When does the finite-range well r²(1 − r⁶) first bind in the d wave? Pointwise and averaged bounds

Take H = −∇² − g v(r) (ħ = 1, mass ½) in the continuum in three dimensions, with v(r) = r²(1 − r⁶) for r < 1 and v = 0 beyond. Bound states with ℓ = 2 appear at g = g₁, g₂, …. Write the radial function at zero energy as r²f, and bound g₁ by iterating from f₀ = 1. Compare the start 1 − 5r/6, and the case of ℓ = 3.

Bounds are rounded outwards (lower ones down, upper ones up), and Temple's parameter ρ is rounded down. Errors and gaps come from the printed numbers.

Let h = Gf be the bounded solution of −h″ − 6h′/r = v f on r ≤ 1 with h′(1) = −5h(1), which joins on to the radial function 1/r³ outside. G has a positive kernel and eigenvalues 1/gⱼ, so g₁ lies between the extremes of f/Gf for any positive f (Collatz–Wielandt). Put fₙ₊₁ = Gfₙ.

v f₀ = r² − r⁸
f₁ = 3/100 − r⁴/36 + r¹⁰/150
f₀/f₁ has its minimum 1/(3/100) = 100/3 ≈ 33.333 at r = 0, and has its maximum 1/(2/225) = 225/2 = 112.5 at r = 1. Indeed f₀ − (100/3)f₁ = r⁴(25 − 6r⁶)/27 ≥ 0.
v f₁ = 3r²/100 − r⁶/36 − 3r⁸/100 + 31r¹²/900 − r¹⁸/150
f₂ = 53/84000 − r⁴/1200 + r⁸/3744 + r¹⁰/5000 − 31r¹⁴/239400 + r²⁰/75000
f₁/f₂ has its minimum (3/100)/(53/84000) = 2520/53 ≈ 47.547 at r = 0, and has its maximum (2/225)/(344/2315625) = 30875/516 ≈ 59.835 at r = 1. Then f₃ and f₄ are found in the same way, but not written out.

G is symmetric, so aᵢ₊ⱼ = ∫₀¹ r⁶ v fᵢ fⱼ dr depends only on i + j, and each aₖ/aₖ₊₁ is a Rayleigh quotient above g₁.
a₀ = 1/9 − 1/15 = 2/45 ≈ 0.04444444
a₁ = 1/300 − 1/468 − 1/500 + 31/17100 − 1/3750 = 344/463125 ≈ 0.0007427800, a₀/a₁ = 30875/516 ≈ 59.83527
a₂ ≈ 0.000013338345, a₁/a₂ ≈ 55.68757
a₃ ≈ 2.4294008×10⁻⁷, a₂/a₃ ≈ 54.90385
a₄ ≈ 4.4391225×10⁻⁹, a₃/a₄ ≈ 54.72705

Temple's inequality needs a number ρ ≤ g₂. Here Tr G = ∫₀¹ r v dr/5 = 3/100 = 0.03, so g₁ ≤ a₁/a₂ ≤ 55.69 gives g₂ ≥ 1/(3/100 − 1/55.69) ≥ 83. With ρ = 83, g₁ ≥ (ρaₖ₊₁ − aₖ)/(ρaₖ₊₂ − aₖ₊₁) if the numerator is positive, and k = 0 gives about 0.0172063/0.000364303. The row for fₙ gives the extremes of fₙ₋₁/fₙ, and then Temple's lower and Rayleigh's upper bound from the unrounded moments up to a₂ₙ, each pair with its relative gap.

iterate | least ratio | greatest | gap/g₁ | Temple | Rayleigh | gap/g₁
f₁ | 33.3 | 112.5 | 145% | 47.2 | 55.7 | 16%
f₂ | 47.5 | 59.9 | 23% | 54.38 | 54.728 | 0.64%
f₃ | 52.5 | 55.7 | 5.9% | 54.654 | 54.6744 | 0.037%
f₄ | 54.09 | 54.91 | 1.5% | 54.6698 | 54.67113 | 0.0024%

A validated node count gives 54.670915 < g₁ < 54.670916, and g₂ ≈ 219.3. Measured from the middle of that interval, the last step divided the least ratio's error by 3.7 and Rayleigh's by 16. Knowing g₂ ≥ 219 would raise Temple's bound at f₂ to 54.6681, and cut its error from 0.53% to 0.0051%.

Starting instead from f₀ = 1 − 5r/6:
v f₀ = r² − 5r³/6 − r⁸ + 5r⁹/6
f₁ = 13/1100 − r⁴/36 + r⁵/60 + r¹⁰/150 − 5r¹¹/1056
f₀/f₁ has an interior minimum just above 51.7 at r ≈ 0.68, and has its maximum 1/(13/1100) = 1100/13 ≈ 84.615 at r = 0.
v f₁ = 13r²/1100 − r⁶/36 + r⁷/60 − 13r⁸/1100 + 31r¹²/900 − 113r¹³/5280 − r¹⁸/150 + 5r¹⁹/1056
f₂ = 163/756000 − 13r⁴/39600 + r⁸/3744 − r⁹/7560 + 13r¹⁰/165000 − 31r¹⁴/239400 + 113r¹⁵/1584000 + r²⁰/75000 − 5r²¹/576576
f₁/f₂ has an interior minimum just above 53.99 at r ≈ 0.60, and has its maximum (19/7200)/(295297/6224400000) = 16425500/295297 ≈ 55.624 at r = 1.
a₀ = 1/9 − 1/6 + 25/396 − 1/15 + 5/48 − 25/612 = 569/134640 ≈ 0.004226084
a₁ = 184921/2400840000 ≈ 0.00007702346, a₀/a₁ ≈ 54.86750
a₂ ≈ 1.40802513×10⁻⁶, a₁/a₂ ≈ 54.70318
So a₁/a₂ gives g₁ ≤ 54.704, an error of 0.061% instead of 1.9%, and f₁/f₂ lies between 53.99 and 55.63, a gap of 3.0% instead of 23%.

For ℓ = 3, the radial function is r³f, −h″ − 8h′/r = v f with h′(1) = −7h(1), and aᵢ₊ⱼ = ∫₀¹ r⁸ v fᵢ fⱼ dr. From f₀ = 1:
v f₀ = r² − r⁸
f₁ = 3/140 − r⁴/44 + r¹⁰/170
f₀/f₁ has its minimum 1/(3/140) = 140/3 ≈ 46.667 at r = 0, and has its maximum 1/(6/1309) = 1309/6 ≈ 218.17 at r = 1. Indeed f₀ − (140/3)f₁ = 7r⁴(85 − 22r⁶)/561 ≥ 0.
v f₁ = 3r²/140 − r⁶/44 − 3r⁸/140 + 107r¹²/3740 − r¹⁸/170
f₂ = 2223/7330400 − 3r⁴/6160 + r⁸/5280 + 3r¹⁰/23800 − 107r¹⁴/1099560 + r²⁰/91800
f₁/f₂ has its minimum (3/140)/(2223/7330400) = 52360/741 ≈ 70.661 at r = 0, and has its maximum (6/1309)/(8/176715) = 405/4 = 101.25 at r = 1.
a₀ = 1/11 − 1/17 = 6/187 ≈ 0.03208556
a₁ = 3/1540 − 1/660 − 3/2380 + 107/78540 − 1/4590 = 8/25245 ≈ 0.0003168944, a₀/a₁ = 405/4 = 101.25
a₂ ≈ 3.4835685×10⁻⁶, a₁/a₂ ≈ 90.96834
a₃ ≈ 3.9287560×10⁻⁸, a₂/a₃ ≈ 88.66849
a₄ ≈ 4.4625311×10⁻¹⁰, a₃/a₄ ≈ 88.03874
Tr G² = 27/183260 ≈ 0.00014733 and g₁ ≤ a₁/a₂ ≤ 90.97 allow ρ = 194. Temple's quotient at f₂ is about (4.13822×10⁻⁶)/(4.72855×10⁻⁸), so the moments give 87.51 ≤ g₁ ≤ 88.04, while f₁/f₂ lies between 70.6 and 101.3. These gaps are 0.60% and 35% of the node count's g₁ ≈ 87.77.